Order of two Bloch levels at Γ in a base-centred orthorhombic lattice with space group C222₁

A particle in the infinite continuum has H = −∇² + V, with

V = 0.6 C₁ + C₂ − 0.6 C₃
C₁ = cos x cos y
C₂ = cos x sin y sin z
C₃ = sin 2x cos z

The coordinates are the phases bᵢ·r of the conventional cell's reciprocal basis, so ∇² = ∂x² + 1.5∂y² + 0.5∂z², with energies in units of ħ²b₁²/2m. Reciprocal vectors G = (h, j, l) have integer entries with h + j even, and |G|² = h² + 1.5j² + 0.5l².

At Bloch vector k = (0, 0, 0), sector A is even under (x, y, z) → (−x, y, −z + π), and odd under (−x, −y, z + π). Sector B is odd under (−x, −y, z + π) and (−x, y, −z + π). Bound their lowest levels, E_A and E_B, and Δ = E_B − E_A.

Bounds are rounded outwards (lower ones down, upper ones up), and each term in a sum's upper bound is rounded up. Percentages, and bounds on Δ for this V, come from the printed numbers.

Term by term V ≥ −(0.6×1 + 1×1 + 0.6×1) = −2.2, and subdividing the cell proves V ≥ v = −1.19.

Sector A has symmetrized waves of kinetic energy 0.5, 2.5, 3, …, of which five are needed.

function | kinetic energy t | mean square
f₁ = sin z | 0.5 | 1/2
f₂ = cos x sin y | 2.5 | 1/4
f₃ = cos x cos y sin z | 3 | 1/8
f₄ = cos x sin y cos 2z | 4.5 | 1/8
f₅ = sin 2x sin 2z | 6 | 1/4

C₁f₁ = f₃
C₂f₁ = (1/2) f₂ − (1/2) f₄
C₃f₁ = (1/2) f₅
Vf₁ = 0.5 f₂ + 0.6 f₃ − 0.5 f₄ − 0.3 f₅

So f₁ has energy θ = 0.5, and squared couplings (after normalization) w₂ = 0.5²/2 = 0.125, w₃ = 0.6²/4 = 0.09, w₄ = 0.5²/4 = 0.0625 and w₅ = 0.3²/2 = 0.045. Orthogonal to f₁, H ≥ t + v ≥ 2.5 − 1.19 = 1.31. By the Schur complement, any E below 1.31 with Σ w/(t + v − E) ≤ θ − E is a lower bound. At E = 0.28 the sum is 0.125/1.03 + 0.09/1.53 + 0.0625/3.03 + 0.045/4.53 ≤ 0.122 + 0.059 + 0.021 + 0.010 = 0.212, and θ − E = 0.22, so E_A ≥ 0.28. Temple's inequality, with variance Σw = 0.3225 and the second level at least 1.31, gives 0.5 − 0.3225/0.81 ≥ 0.10. V averages 0 in f₂, so f₁ + u f₂ has energy (0.5 + 0.5 u + 1.25 u²)/(1 + 0.5 u²), and u = −0.24 gives E_A ≤ 0.44.

Sector B starts at t = 0.5, 2.5, 3, …, of which five are needed.

function | t | mean square
g₁ = cos z | 0.5 | 1/2
g₂ = cos x cos y cos z | 3 | 1/8
g₃ = sin 2x | 4 | 1/2
g₄ = cos x sin y sin 2z | 4.5 | 1/8
g₅ = sin 2x cos 2z | 6 | 1/4

C₁g₁ = g₂
C₂g₁ = (1/2) g₄
C₃g₁ = (1/2) g₃ + (1/2) g₅
Vg₁ = 0.6 g₂ − 0.3 g₃ + 0.5 g₄ − 0.3 g₅

Here θ = 0.5, and w₂ = 0.6²/4 = 0.09, w₃ = 0.3² = 0.09, w₄ = 0.5²/4 = 0.0625 and w₅ = 0.3²/2 = 0.045. E must stay below 2.5 − 1.19 = 1.31. At E = 0.36 the sum is 0.09/1.45 + 0.09/2.45 + 0.0625/2.95 + 0.045/4.45 ≤ 0.063 + 0.037 + 0.022 + 0.011 = 0.133, and θ − E = 0.14, so E_B ≥ 0.36. Temple's inequality, with variance Σw = 0.2875, gives 0.5 − 0.2875/0.81 ≥ 0.14. V averages 0 in g₂, so g₁ + u g₂ has energy (0.5 + 0.3 u + 0.75 u²)/(1 + 0.25 u²), and u = −0.24 gives E_B ≤ 0.47.

So far −0.08 ≤ Δ ≤ 0.19, which leaves the order open. Now let P project on a sector's n functions of least kinetic energy, listed above or not. Ritz's upper bound ignores the rest. Schur's lower bound keeps the couplings to them, but lowers V to −1.19 among them. Aronszajn's lowers W = V + 1.19 ≥ 0 to WP(PWP)⁻¹PW, and also bounds the second level, which Temple's inequality needs.

sector | n | Ritz (upper) | Schur | Aronszajn | Temple | (upper − best lower)/splitting | time
A | 1 | 0.50 | 0.28 | 0.31 | 0.16 | 549% | 4 ms
A | 4 | 0.406 | 0.372 | 0.373 | 0.346 | 95% | 4 ms
A | 10 | 0.38067 | 0.37970 | 0.37974 | 0.37694 | 2.7% | 4 ms
A | 22 | 0.38008 | 0.37980 | 0.37981 | 0.37871 | 0.78% | 5 ms
A | 50 | 0.3798369 | 0.3798347 | 0.3798347 | 0.3798166 | 0.0064% | 9 ms
A | 111 | 0.37983488 | 0.37983487 | 0.37983487 | 0.37983484 | 2.9×10⁻⁵% | 23 ms
B | 1 | 0.50 | 0.36 | 0.38 | 0.14 | 346% | 4 ms
B | 4 | 0.465 | 0.394 | 0.399 | 0.358 | 191% | 4 ms
B | 9 | 0.423 | 0.412 | 0.412 | 0.397 | 32% | 5 ms
B | 22 | 0.41469 | 0.41444 | 0.41444 | 0.41330 | 0.72% | 6 ms
B | 51 | 0.4144697 | 0.4144676 | 0.4144676 | 0.4144493 | 0.0061% | 9 ms
B | 115 | 0.41446775 | 0.41446773 | 0.41446773 | 0.41446763 | 5.8×10⁻⁵% | 33 ms

Hence 0.03463285 ≤ Δ ≤ 0.03463288, and A is lower. Among all the levels at this k (uncertified), E_A is band 2 and E_B is band 3.

First-order perturbation theory gives Δ = 0, missing the splitting. Second order gives 0.5 − 0.125/2 − 0.09/2.5 − 0.0625/4 − 0.045/5.5 ≈ 0.3776932 for A, which is provably too low, by about 6.2% of |Δ|. For B it gives 0.5 − 0.09/2.5 − 0.09/3.5 − 0.0625/4 − 0.045/5.5 ≈ 0.4144789, which is provably too high, by about 0.032% of |Δ|.

By Hellmann–Feynman, ⟨C⟩ is a level's slope in that term's amplitude. Every term has mean 0 in f₁ and g₁. The means in the converged states are uncertified, and the last column is proved.

term | mean in state A | in state B | Δ without the term
C₁ | −0.12 | −0.12 | [0.0359, 0.0360]
C₂ | −0.15 | −0.03 | [−0.0260, −0.0259]
C₃ | 0.03 | 0.11 | [0.0604, 0.0605]

Removing C₂ reverses the order.